Temple and Schur bounds for Cr₃Fe as a centred triangle

Sites 1, 2, 4 are Cr³⁺ (s = 3/2); site 3 is Fe³⁺ (s = 5/2). H = Σ J Sᵢ·Sⱼ over 6 bonds (model values, cm⁻¹):
J = 30 on 2–3, 3–4
J = 12 on 1–2, 1–4
J = 10 on 1–3, 2–4
Bound E(S), the lowest energy of total spin S, and find the ground state's spin.

Bounds are rounded outwards (lower ones down, upper ones up), and the squared elements w and the terms of Schur's sum are rounded up. Errors and differences come from the printed numbers.

With S(…) summing spins, H is H₀ = 10 S₂·S₄ + 30 S(2,4)·S₃ + 12 S₁·S(2,3,4) plus V = −2 S₁·S₃. If S(2,4) and S(2,3,4) have spins a and b, H₀ has Kambe's levels ε = −10 a(a+1) + 9 b(b+1) + 6 S(S+1) − 191.25. Also −2 S₁·S₃ ≥ −2×(3/2)×(5/2) = −7.5.

By Weyl, a sector's nth level is at least its nth ε − 7.5; ρ is this bound for n = 2. Its first Kambe state has ⟨H⟩ = η ≥ E, where each bond of V adds J × projection factors × the dot product of the groups it joins. V's squared elements w to other states follow from 6j symbols, and only nonzero ones are listed. Temple gives E ≥ η − Σw/(ρ − η) if η < ρ. The Schur complement gives E ≥ L if L < ρ and Σ w/(ε − 7.5 − L) ≤ η − L.

S = 1, 9 multiplets: (a, b) = (3, 1/2) at ε = −292.5, (3, 3/2) at −265.5, (2, 1/2) at −232.5, (3, 5/2) at −220.5, …
  η = −292.5 − 2×(−5/3)×(−5/4) = −890/3, between −296.6667 and −296.6666, and ρ = −273.
  To (3, 3/2) at −265.5: w = 2²×50/9 < 22.23
  Temple: E ≥ −296.6667 − 22.23/23.6666 ≥ −297.606.
  Schur: L = −297.572 works, as 22.23/24.572 ≤ 0.9047 ≤ 0.9053.

S = 0, 3 multiplets: (a, b) = (3, 3/2) at ε = −277.5, (2, 3/2) at −217.5, (1, 3/2) at −177.5.
  η = −277.5 − 2×(1/15)×(−15/4) = −277, and ρ = −225.
  Every w vanishes, so E = η.

Diagonalization certifies −297.35971 ≤ E(1) ≤ −297.35970. Errors from that upper end, relative to η − E ≈ −296.6666 + 297.3597 = 0.6931, with Schur and Ritz keeping the lowest Kambe states exactly:
  Weyl: ≥ −300 (381%)
  Temple: ≥ −297.606 (36%)
  1 state: ≥ −297.572 (31%), ≤ −296.6666 (100%)
  2 to 3 states: ≥ −297.36025 (0.079%), ≤ −297.3563 (0.49%)
  5 states: ≥ −297.35971 (<0.01%), ≤ −297.35970 (<0.01%)
Second-order perturbation theory, −296.6666 − 22.23/27 ≈ −297.490, is too low by 19% of η − E.

For other spins Weyl gives E(2) ≥ −276 from (3, 1/2), E(3) ≥ −213 from (3, 3/2), E(4) ≥ −120 from (3, 5/2), and no less for the rest. So S = 1 is lowest, by between −277 + 297.3597 = 20.3597 and −277 + 297.35971 = 20.35971 cm⁻¹.